Bounds on the magnetization curve of the spin-1/2 Heisenberg antiferromagnet on a modulated square lattice, J = (1, 2/3)

Spins 1/2 sit on an infinite square lattice with a periodic pattern of couplings. Its 2D cell has four sites (A1, A2, B, C), and B(−1,0) is B shifted by (−1,0) cells. Each cell's eight bonds form two symmetry classes:
class 1, J₁ = 1: A1–B, A1–B(−1,0), A2–B, A2–B(−1,0) (making one-dimensional strands)
class 2, J₂ = 2/3: A1–C(0,−1), A1–C(−1,−1), A2–C, A2–C(−1,0) (making one-dimensional strands)
H = Σ J Sᵢ·Sⱼ − h Σ Sᶻᵢ counts each bond once, with ħ = 1. Bound the ground-state energy per site e at every h ≥ 0, and the field h* at which all spins become polarized.

Decimal bounds and ranges are rounded outwards (lower ends down, upper ends up). Gaps and the trial energy's size come from the rounded bounds.

Let c₁, c₂ be the mean of ⟨S·S⟩ over each class, and m that of ⟨Sᶻ⟩, which by site letter is m = (1/2)m(A) + (1/4)m(B) + (1/4)m(C). Then e = c₁ + (2/3)c₂ − hm. A piece with total spin T has Tᶻ ≤ T, so any rising line under its levels, plotted against T, is an operator inequality in Tᶻ. Averaged over the piece's symmetry copies, it holds for these means in any state. S₁, S₂, … are a piece's spins as listed, and a sum of spins shares its letter with its quantum number.

The bond A1–B has levels −3/4, 1/4 at T = 0, 1, so c₁ ≥ max[−3/4, m(A) + m(B) − 3/4].
The bond A1–C(0,−1) likewise gives c₂ ≥ max[−3/4, m(A) + m(C) − 3/4].
(a) On the four-arm star {B, A1, A2, A1(1,0), A2(1,0)}, K = S₂+S₃+S₄+S₅ and T = S₁+K give S₁·K = (1/2)T(T+1) − (1/2)K(K+1) − 3/8. Its lowest level for each T is −1, −3/2, 1 at T = 1/2, 3/2, 5/2, and Tᶻ averages to 4m(A) + m(B). So
  4c₁ ≥ max[−3/2, 10m(A) + (5/2)m(B) − 21/4].
(b) The four-arm star {C, A2, A1(0,1), A2(1,0), A1(1,1)} has the levels of (a), and Tᶻ averages to 4m(A) + m(C). So
  4c₂ ≥ max[−3/2, 10m(A) + (5/2)m(C) − 21/4].
(c) On the square {A1, A2, B, B(−1,0)} (opposite corners first), K = S₁+S₂, L = S₃+S₄ and T = K+L give K·L = (1/2)T(T+1) − (1/2)L(L+1) − (1/2)K(K+1). Its lowest level for each T is −2, −1, 1 at T = 0, 1, 2, and Tᶻ averages to 2m(A) + 2m(B). So
  4c₁ ≥ max[−2, 2m(A) + 2m(B) − 2, 4m(A) + 4m(B) − 3].

Minimizing e under these, with c₁ ≤ 1/4, c₂ ≤ 1/4, |m(A)| ≤ 1/2, |m(B)| ≤ 1/2 and |m(C)| ≤ 1/2, gives a broken line:
h | optimal c₁, c₂ | optimal m(A), m(B), m(C) | e ≥
0 to 2 | −3/8, −3/8 | −1/8, 3/8, 1/2 | −5/8 − (5/32)h
2 to 8/3 | −1/4, −3/8 | 0, 1/2, 3/8 | −1/2 − (7/32)h
8/3 to 34/9 | −1/4, 3/20 | 2/5, 1/10, 1/2 | −3/20 − (7/20)h
above 34/9 | 1/4, 1/4 | 1/2, 1/2, 1/2 | 5/12 − (1/2)h
As e is concave in h, and its slope is at least −1/2, only the corners need proof, each by a positive combination of the inequalities:
  h = 0: e = c₁ + (2/3)c₂ ≥ −3/8 − 1/4 = −5/8
  h = 2: e = (1/2)(c₂ − m(A) − m(C)) + (1/6)c₂ + (1/2)(2c₁ − m(A) − m(B)) ≥ −3/8 − 1/16 − 1/2 = −15/16
  h = 8/3: e = (1/3)(c₁ − m(A) − m(B)) + (2/3)(c₂ − m(A) − m(C)) + (1/3)(2c₁ − m(A) − m(B)) ≥ −1/4 − 1/2 − 1/3 = −13/12
  h = 34/9: e = (5/18)(−m(C)) + (23/27)(c₁ − m(A) − m(B)) + (2/3)(c₂ − m(A) − m(C)) + (1/54)(8c₁ − 20m(A) − 5m(B)) ≥ −5/36 − 23/36 − 1/2 − 7/36 = −53/36

Trial states give upper bounds. In the cone state the spins have azimuth 0° at A1, 0° at A2, 180° at B, 180° at C in every cell, and one polar angle θ. So e ≤ −(5/12) sin²θ + (5/12) cos²θ − (1/2)h cos θ, which is least at cos θ = (3/10)h, up to 1.
State 1 has A1 and A2 down and the rest up: c₁ = −1/4, c₂ = −1/4 and m = 0, so e ≤ −5/12.
State 2 has all spins up: c₁ = 1/4, c₂ = 1/4 and m = 1/2, so e ≤ 5/12 − (1/2)h.

The pieces are added one at a time below. Gaps are relative to 0.416, the size of the trial energy at h = 0. The last column is what the inequalities allow once e is at most the trial energy, before that is rounded.
h | e ≥ from bonds | with (a) | with (b) | with (c) | e ≤ | gap | m over its saturated value
0 | −1.250 | −0.875 | −0.625 | −0.625 | −0.416 (state 1) | 50% | ≤ 0.50
1 | −1.250 | −0.969 | −0.813 | −0.782 | −0.491 (cone) | 70% | ≤ 0.71
2 | −1.250 | −1.063 | −1.000 | −0.938 | −0.716 (cone) | 53% | 0.09 to 0.85
3 | −1.334 | −1.230 | −1.230 | −1.200 | −1.091 (cone) | 26% | 0.31 to 0.98

Above h = 34/9 the lower bound equals the polarized state's energy, so h* ≤ 34/9. The cone is lower than that state up to h = 10/3. Small tilts εu, with u = −3, −3, 4, 2 on A1, A2, B, C, do better. As Σ(uᵢ − uⱼ)² is 196 and 100 by class, they change a cell's energy by ε²/2 times hΣSᵢuᵢ² − ΣJSᵢSⱼ(uᵢ − uⱼ)² = 19h − 197/3, which is negative for h < 197/57. So 3.456 ≤ h* ≤ 3.778.